Where Temple's bound loses for ¹A₁′, ³E₁′ and ¹E₁′ in two electrons on six charges 1/3 (centred pentagon, R = 5 bohr)

Two electrons move in the continuum around fixed point charges: X(2), X(3), X(4), X(5) and X(6) go round a regular pentagon, at a distance R from X(1) at its centre, where R = 5. In atomic units Ĥ = h₁ + h₂ + 1/r₁₂, with h = −∇²/2 − (1/3)/r_X(1) − (1/3)/r_X(2) − (1/3)/r_X(3) − (1/3)/r_X(4) − (1/3)/r_X(5) − (1/3)/r_X(6). Energies omit the Coulomb energy among the centres, 5·(1/9)/5 + 5·(1/9)/5.878 + 5·(1/9)/9.511 ≈ 0.264. The point group is D5h, with X(1) at (0, 0, 0) and X(2) at (5.00, 0, 0) and the others placed by symmetry. In each of the sectors ¹A₁′ (totally symmetric), ³E₁′ (transforming like x) and ¹E₁′, the levels are E₀ ≤ E₁ ≤ …, with each multiplet counted once. How is a trial function's residual spread over kinetic energy, and what does weighting it gain?

Bounds are rounded outwards (lower ones and ρ down, upper ones up), and gaps and percentages come from the printed numbers. Gaps, w and w·m are rounded up, and shares of ‖r‖² down.

Certified lower bounds on the levels of h include −0.3826 (1a₁′), −0.2981 (1e₁′), −0.2297 (2a₁′) and −0.1535 (2e₁′). Their sums bound the levels of Ĥ, as the repulsion is positive. Bazley's projection, 1/r₁₂ ≥ (Q r₁₂ Q)⁻¹ with Q spanned by the pairs of 35 orbitals, restores part of it:

sector | some low configurations without repulsion | Bazley's E₀ ≥ | Bazley's E₁ ≥
¹A₁′ | (1a₁′)² −0.7652, 1a₁′ 2a₁′ −0.6123, (1e₁′)² −0.5962 | −0.5701 | −0.4746
³E₁′ | 1a₁′ 1e₁′ −0.6807, 1a₁′ 2e₁′ −0.5361, 1e₁′ 2a₁′ −0.5278 | −0.5376 | −0.4746
¹E₁′ | 1a₁′ 1e₁′ −0.6807, 1a₁′ 2e₁′ −0.5361, 1e₁′ 2a₁′ −0.5278 | −0.4955 | −0.4746

For a normalized ψ of K symmetrized correlated Gaussians, λ = ⟨Ĥ⟩ is an upper bound and r = (Ĥ − λ)ψ is the residual. If λ < ρ ≤ E₁, then (Ĥ − E₀)(Ĥ − ρ) ≥ 0, which gives Temple's E₀ ≥ λ − ‖r‖²/(ρ − λ). Even with half its kinetic energy, h is certified to stay above −0.46. So with T the electrons' kinetic energy and any s > 0, Ĥ + c ≥ (T + s)/2 for c = 0.92 + s/2. Dividing the product by Ĥ + c discounts the residual's short wavelengths, and gives the weighted bound E₀ ≥ λ − μ(ρ + c)/(ρ − λ) for a certified μ ≥ 2⟨r|(T + s)⁻¹|r⟩. Both norms are rounded up far enough to cover the rounding of λ.

Both norms come from m(t) = ⟨r|exp(−tT)|r⟩, in which kinetic energies above about 1/t are damped: ‖r‖² = m(0), and μ must be at least 2∫exp(−st)m(t)dt over t > 0. That integrand is convex, so trapezoids overestimate it, and any μ ≥ Σ w·m will do. The weight w is exp(−st) times the lengths of the intervals beside t, with 2/s for the unbounded one. Each sector's first table has m for several bases, and that sum for the largest, all rounded up. Its second compares some smaller bases' gaps with their error, estimated by the height δ of their λ above the best one.

¹A₁′ has ρ = −0.475, s = 0.2 and c = 1.02:

t | m, K = 8 | m, K = 32 | m, K = 128 | w | w·m
0 | 0.00584 | 0.00156 | 0.000254 | 0.000500 | 1.27×10⁻⁷
0.0005 | not computed | not computed | 1.52×10⁻⁵ | 0.00200 | 3.04×10⁻⁸
0.002 | not computed | 0.000390 | 5.86×10⁻⁶ | 0.00950 | 5.57×10⁻⁸
0.01 | 0.00284 | 0.000130 | 1.73×10⁻⁶ | 0.0480 | 8.31×10⁻⁸
0.05 | 0.00131 | 4.79×10⁻⁵ | 6.58×10⁻⁷ | 0.189 | 1.25×10⁻⁷
0.2 | 0.000539 | 1.43×10⁻⁵ | 2.61×10⁻⁷ | 0.913 | 2.39×10⁻⁷
1 | 0.000129 | 2.56×10⁻⁶ | 4.98×10⁻⁸ | 3.93 | 1.96×10⁻⁷
5 | 1.10×10⁻⁵ | 2.13×10⁻⁷ | 3.40×10⁻⁹ | 5.16 | 1.76×10⁻⁸

The sum is at most 8.74×10⁻⁷. With μ = 8.74×10⁻⁷ and λ = −0.56883124 the gap is 8.74×10⁻⁷·0.545/0.09383124 ≤ 0.00000508, against Temple's 0.000254/0.09383124 ≤ 0.00271. So E₀ ∈ [−0.56883632, −0.56883124].

K | λ | δ | ‖r‖² | μ | Temple gap/δ | weighted gap/δ
2 | −0.5605 | 0.00833 | 0.0157 | 0.0178 | 22 | 14
4 | −0.5661 | 0.00273 | 0.0115 | 0.00598 | 46 | 13
8 | −0.56820 | 0.000631 | 0.00584 | 0.00150 | 99 | 14
16 | −0.56870 | 0.000131 | 0.00302 | 0.000315 | 246 | 14
32 | −0.568814 | 1.72×10⁻⁵ | 0.00156 | 4.63×10⁻⁵ | 967 | 16

³E₁′ has ρ = −0.475, s = 0.2 and c = 1.02:

t | m, K = 8 | m, K = 32 | m, K = 128 | w | w·m
0 | 0.00547 | 0.00145 | 0.000260 | 0.000500 | 1.30×10⁻⁷
0.0005 | not computed | not computed | 2.41×10⁻⁵ | 0.00200 | 4.82×10⁻⁸
0.002 | not computed | 0.000410 | 9.35×10⁻⁶ | 0.00950 | 8.89×10⁻⁸
0.01 | 0.00257 | 0.000175 | 3.03×10⁻⁶ | 0.0480 | 1.46×10⁻⁷
0.05 | 0.00111 | 6.88×10⁻⁵ | 1.07×10⁻⁶ | 0.189 | 2.03×10⁻⁷
0.2 | 0.000485 | 2.51×10⁻⁵ | 3.90×10⁻⁷ | 0.913 | 3.57×10⁻⁷
1 | 0.000152 | 5.62×10⁻⁶ | 7.34×10⁻⁸ | 3.93 | 2.89×10⁻⁷
5 | 1.59×10⁻⁵ | 5.24×10⁻⁷ | 4.15×10⁻⁹ | 5.16 | 2.15×10⁻⁸

The sum is at most 1.29×10⁻⁶. With μ = 1.29×10⁻⁶ and λ = −0.5366934 the gap is 1.29×10⁻⁶·0.545/0.0616934 ≤ 0.0000114, against Temple's 0.000260/0.0616934 ≤ 0.00422. So E₀ ∈ [−0.5367048, −0.5366934].

K | λ | δ | ‖r‖² | μ | Temple gap/δ | weighted gap/δ
1 | −0.519 | 0.0177 | 0.0153 | 0.0264 | 20 | 18
2 | −0.5307 | 0.00599 | 0.0120 | 0.0106 | 36 | 17
4 | −0.5346 | 0.00209 | 0.00850 | 0.00427 | 68 | 19
16 | −0.53650 | 0.000193 | 0.00346 | 0.000433 | 292 | 20
32 | −0.536662 | 3.14×10⁻⁵ | 0.00145 | 7.60×10⁻⁵ | 749 | 21

¹E₁′ has ρ = −0.475, s = 0.2 and c = 1.02:

t | m, K = 8 | m, K = 32 | m, K = 128 | w | w·m
0 | 0.00798 | 0.00234 | 0.000450 | 0.000500 | 2.25×10⁻⁷
0.0005 | not computed | not computed | 6.75×10⁻⁵ | 0.00200 | 1.35×10⁻⁷
0.002 | not computed | not computed | 3.07×10⁻⁵ | 0.00950 | 2.92×10⁻⁷
0.01 | not computed | 0.000449 | 1.18×10⁻⁵ | 0.0480 | 5.67×10⁻⁷
0.05 | 0.00283 | 0.000177 | 4.13×10⁻⁶ | 0.189 | 7.81×10⁻⁷
0.2 | 0.00119 | 6.95×10⁻⁵ | 1.53×10⁻⁶ | 0.913 | 1.40×10⁻⁶
1 | 0.000300 | 1.61×10⁻⁵ | 3.01×10⁻⁷ | 3.93 | 1.19×10⁻⁶
5 | 3.11×10⁻⁵ | 1.29×10⁻⁶ | 2.09×10⁻⁸ | 5.16 | 1.08×10⁻⁷

The sum is at most 4.70×10⁻⁶. With μ = 4.70×10⁻⁶ and λ = −0.494092 the gap is 4.70×10⁻⁶·0.545/0.019092 ≤ 0.000135, against Temple's 0.000450/0.019092 ≤ 0.0236. So E₀ ∈ [−0.494227, −0.494092].

K | λ | δ | ‖r‖² | μ | Temple gap/δ | weighted gap/δ
2 | −0.481 | 0.0131 | 0.0169 | 0.0242 | 215 | 168
4 | −0.4888 | 0.00529 | 0.0118 | 0.00918 | 162 | 69
8 | −0.4924 | 0.00169 | 0.00798 | 0.00338 | 271 | 63

At most 2.72 m(t) of ‖r‖² can lie at kinetic energies T < 1/t, so the rest lies higher. That share is shown for the largest basis, using a lower bound on its ‖r‖². The table also gives the factors by which the error and the two norms fall as K grows, and the enclosure's width relative to the ionization energy (the ion's ground energy, from a separate trial function, less this level's upper bound: −0.382 + 0.568 = 0.186 for ¹A₁′, −0.382 + 0.536 = 0.154 for ³E₁′, −0.382 + 0.494 = 0.112 for ¹E₁′).

sector | share of ‖r‖² | K | δ falls by | μ by | ‖r‖² by | width | seconds for the largest basis
¹A₁′ | 1 − 2.72·1.52×10⁻⁵/0.000253 ≥ 83% at T > 2000 | 8 → 32 | 37 | 32 | 3.7 | 0.0027% | 98
³E₁′ | 1 − 2.72·2.41×10⁻⁵/0.000259 ≥ 74% at T > 2000 | 4 → 32 | 67 | 56 | 5.9 | 0.0074% | 97
¹E₁′ | 1 − 2.72·3.07×10⁻⁵/0.000449 ≥ 81% at T > 500 | 2 → 8 | 7.8 | 7.2 | 2.1 | 0.12% | 99